Certifying the spin gap of 2,2′-bithiophene in the Pariser–Parr–Pople model

The molecule is C₈H₆S₂, with the SMILES c1csc(-c2cccs2)c1. Its 10 heavy atoms, numbered in that order, have one π orbital each, and the 11 bonds are 1–2–…–9, 1–10, 4–10 and 5–9. The Hamiltonian is H = −t Σ hᵢⱼ + Σ εᵢnᵢ + U Σ nᵢ↑nᵢ↓ + Σ Vᵢⱼ(nᵢ − zᵢ)(nⱼ − zⱼ), where hᵢⱼ = Σσ (c†ᵢσ cⱼσ + h.c.) hops along a bond. Here t = 2.4 eV and U = 11.13 eV. The site energy εᵢ is −8 eV on sulfurs 3 and 9, and 0 elsewhere. The core charge zᵢ is 2 on atoms 3 and 9, and 1 elsewhere. The geometry is idealized as flat, with bonds of 1.4 Å, regular rings and radial bonds from the rings; 3–4–5–6 is trans. The last sum has each pair of atoms once. At r Å apart, Vᵢⱼ is the Mataga–Nishimoto form U/(1 + Ur/14.4) rounded to 0.01 eV, which at the shortest distances gives 5.35 eV at 1.40 Å, 4.05 eV at 2.265 Å and 3.80 eV at 2.495 Å.

For 12 π electrons in this finite lattice model, E(S) is the lowest energy with total spin S. Which spin lies lowest, and by how much?

Bounds are rounded outwards (lower ones down, upper ones up). Gaps and percentages come from the rounded numbers.

The Hückel levels are −9.562, −9.221, −3.732, −3.284, −2.400, −0.800, 1.590, 3.076, 3.703 and 4.630 eV, so 12 free electrons close a shell below a gap of 2.390 eV. Atom by atom, the frontier orbitals are (0.19, 0.45, −0.04, −0.32, 0.32, 0.39, −0.19, −0.45, 0.04, −0.39) at −0.800 eV and (0.09, −0.44, 0.20, −0.34, −0.34, 0.38, 0.09, −0.44, 0.20, 0.38) at 1.590 eV. The table has the first four of the five possible spins.

S | multiplets | free electrons | E(S) ≤ (Lanczos vector)
0 | 13,860 | −58.00 | −30.012
1 | 20,790 | −55.61 | −27.380
2 | 8,250 | −50.13 | −23.591
3 | 1,155 | −43.15 | −19.721

The trial states suggest Δ = E(1) − E(0) ≈ 2.632 eV, but a positive lower bound on Δ needs a lower bound on E(1) above −30.012 eV. We minimize ⟨H⟩ over moments for which ⟨A†B⟩ is a positive semidefinite matrix, and verify the dual solution in interval arithmetic. The sector enters as ⟨A†Z⟩ = 0 for Z = Σnᵢ − 12 and the total Sᶻ − S and S⁺, which annihilate a multiplet's top state. Moments are averaged over the symmetry (1↔7, 2↔8, 3↔9, 4↔5, 6↔10). Rung 0 draws A and B from 1, cᵢσ, nᵢ, nᵢ↑nᵢ↓, cᵢ↑cᵢ↓ and the spins Sᵢ, and each later rung adds a family, all together with adjoints, spin-rotated images and i ↔ j.

rung | added | moments | seconds | E(0) ≥ | E(1) ≥ | Δ ≥ | Δ ≤
0 | – | 180 and 325 | 0.2 | −38.845 | −35.706 | −5.694 | 11.465
1 | nᵢ↓cᵢ↑ on the 10 atoms | 250 and 465 | 0.3 | −32.780 | −30.788 | −0.776 | 5.400
2 | c†ᵢσ cⱼσ′ and cᵢσ cⱼσ′ on the 11 bonds | 585 and 1355 | 4.6 | −31.045 | −29.025 | 0.987 | 3.665
3 | Sᶻᵢcⱼ↑ + S⁻ᵢcⱼ↓ on the 11 bonds | 848 and 1881 | 6.7 | −30.714 | −28.549 | 1.463 | 3.334
4 | nᵢcⱼ↑ on the 11 bonds | 1282 and 2763 | 19 | −30.448 | −28.207 | 1.805 | 3.068
5 | c†ⱼ↓cᵢ↑cᵢ↓ on the 11 bonds | 1880 and 3959 | 42 | −30.300 | −28.034 | 1.978 | 2.920

Rung 2 is the first to prove Δ > 0, and the last bracket is 36% as wide as the expected gap. For the other spins, rung 1 without the condition on S⁺ gives E(S) ≥ −26.982 eV for all S ≥ 2. So the ground state is a singlet, and these bounds put every other spin at least 1.978 eV higher. The differences of each rung's two lower bounds, 1.992, 2.020, 2.165, 2.241 and 2.266 eV from rung 1 on, are only estimates. At rung 3, a rotation-invariant mixture with only ⟨S²⟩ ≥ 2 has 848 moments and gives E(1) ≥ −30.611 eV, a loss of 2.062 eV. Keeping Sᶻ = 1 but dropping the condition on S⁺ gives −28.550 eV, a loss of 0.001 eV.

Some uncertified moments at rung 5, beside the symmetry-averaged trial states', are:

moment | S = 0, optimum | S = 0, trial | S = 1, optimum | S = 1, trial
⟨Sᶻ₁⟩ | 0.000 | 0.000 | 0.019 | −0.026
⟨Sᶻ₂⟩ | 0.000 | 0.000 | 0.171 | 0.196
⟨Sᶻ₃⟩ | 0.000 | 0.000 | 0.079 | 0.073
⟨Sᶻ₄⟩ | 0.000 | 0.000 | 0.108 | 0.116
⟨Sᶻ₆⟩ | 0.000 | 0.000 | 0.124 | 0.141
⟨h₁₂⟩ | 1.302 | 1.317 | 1.058 | 1.068
⟨h₁,₁₀⟩ | 1.182 | 1.180 | 1.230 | 1.306
⟨h₂₃⟩ | 1.040 | 1.053 | 0.881 | 0.880
⟨h₃₄⟩ | 0.999 | 1.015 | 0.802 | 0.755
⟨h₄₅⟩ | 0.710 | 0.618 | 1.020 | 1.084
⟨h₄,₁₀⟩ | 1.222 | 1.262 | 0.839 | 0.746
electrons per orbital at −2.400 | 1.931 | 1.932 | 1.844 | 1.848
electrons per orbital at −0.800 | 1.857 | 1.891 | 1.231 | 1.128
electrons per orbital at 1.590 | 0.293 | 0.246 | 0.905 | 0.955
electrons per orbital at 3.076 | 0.150 | 0.151 | 0.243 | 0.228